Bazley's bounds for two particles on a sphere around a magnetic monopole, with dipolar repulsion

Two charged particles on a sphere that is pierced evenly by six flux quanta have H = ½(π₁² + π₂²) + V, with V = 10/r³ along the chord r, for unit radius. The π are kinetic momenta, every Landau level is kept, and there is no Zeeman term. E is the lowest level with total angular momentum 0, whose states are spatially symmetric.

Bounds are rounded outwards (lower ones down, upper ones up). Gaps come from the printed numbers.

Write the state as f(r) times the free state in the lowest Landau level. On f, H = 3 + K + V, and means ⟨…⟩ have the weight r¹³ on [0, 2]. Here Krᵏ = ¼k(k + 14) rᵏ − k(k + 12) rᵏ⁻², so Kr² = −28 + 8r² and Kr⁴ = −64r² + 18r⁴. ⟨Krᵏ⟩ = 0 and ⟨r⟩ = 28/15 give ⟨r⁻³⟩ = 7/44, ⟨r⁻¹⟩ = 7/13, ⟨r²⟩ = 7/2, ⟨r³⟩ = 112/17, ⟨r⁴⟩ = 112/9, ⟨r⁵⟩ = 448/19, ⟨r⁶⟩ = 224/5, ⟨r⁷⟩ = 256/3, ⟨r⁸⟩ = 1792/11, ⟨r⁹⟩ = 7168/23 and ⟨r¹¹⟩ = 28672/25.

K has eigenfunctions f₀ = 1, f₁ = 1 − (2/7)r² and f₂ = 1 − (9/14)r² + (45/448)r⁴, at 0, 8 and 18, and ⟨f₁²⟩ = ⟨1 − (4/7)r² + (4/49)r⁴⟩ = 1 − 2 + 64/63 = 1/63 and ⟨f₂²⟩ = ⟨1 − (9/7)r² + (963/1568)r⁴ − (405/3136)r⁶ + (2025/200704)r⁸⟩ = 1 − 9/2 + 107/14 − 81/14 + 2025/1232 = 1/1232. If P projects on the first n, Schwarz's inequality gives Bazley's V ≥ P(PV⁻¹P)⁻¹P. K plus this smaller operator is an n × n matrix with all other levels untouched, so its levels are lower bounds. V⁻¹ = r³/10 needs
⟨f₀|r³|f₀⟩ = ⟨r³⟩ = 112/17
⟨f₀|r³|f₁⟩ = ⟨r³ − (2/7)r⁵⟩ = 112/17 − 128/19 = −48/323
⟨f₁|r³|f₁⟩ = ⟨r³ − (4/7)r⁵ + (4/49)r⁷⟩ = 112/17 − 256/19 + 1024/147 = 3824/47481
⟨f₀|r³|f₂⟩ = ⟨r³ − (9/14)r⁵ + (45/448)r⁷⟩ = 112/17 − 288/19 + 60/7 = 4/2261
⟨f₁|r³|f₂⟩ = ⟨r³ − (13/14)r⁵ + (891/3136)r⁷ − (45/1568)r⁹⟩ = 112/17 − 416/19 + 1188/49 − 1440/161 = −2076/364021
⟨f₂|r³|f₂⟩ = ⟨r³ − (9/7)r⁵ + (963/1568)r⁷ − (405/3136)r⁹ + (2025/200704)r¹¹⟩ = 112/17 − 576/19 + 2568/49 − 6480/161 + 81/7 = 1307/364021.
Normalized, V⁻¹ ≈ [[0.6588, −0.1180, 0.006210], [−0.1180, 0.5074, −0.1589], [0.006210, −0.1589, 0.4423]], which is inverted before rounding.
n = 1 gives the level 10/(112/17) ≈ 1.518 < 8, so E − 3 ≥ 1.517.
For n = 2, inverting and adding K gives [[1.5838, 0.3682], [0.3682, 10.0565]], with lowest eigenvalue 5.82015 − √(4.23635² + 0.3682²) ≈ 1.568 < 18, so E − 3 ≥ 1.567.
For n = 3, inverting and adding K gives [[1.5898, 0.4086, 0.1244], [0.4086, 10.3256, 0.8296], [0.1244, 0.8296, 20.5569]], with lowest eigenvalue 1.570 < 30, so E − 3 ≥ 1.570.

From above, ⟨1/r³ − (2/7)/r⟩ = 7/44 − 2/13 = 3/572 and ⟨1/r³ − (4/7)/r + (4/49)r⟩ = 7/44 − 4/13 + 16/105 = 227/60060 give the Ritz matrix [[1.591, 0.416], [0.416, 10.381]], with lowest eigenvalue 5.986 − √(4.395² + 0.416²) ≈ 1.571. Here are the bounds on E − 3, with gaps relative to V's shift of this level, about 1.57.
n | lower | upper | gap
1 | 1.517 | 1.591 | 4.7%
2 | 1.5678 | 1.5713 | 0.22%
4 | 1.570606 | 1.570646 | 0.0025%
8 | 1.570640723 | 1.570640786 | 4.0×10⁻⁶%
16 | 1.57064077886 | 1.57064077887 | 6.4×10⁻¹⁰%
Altogether 4.57064077886 ≤ E ≤ 4.57064077887.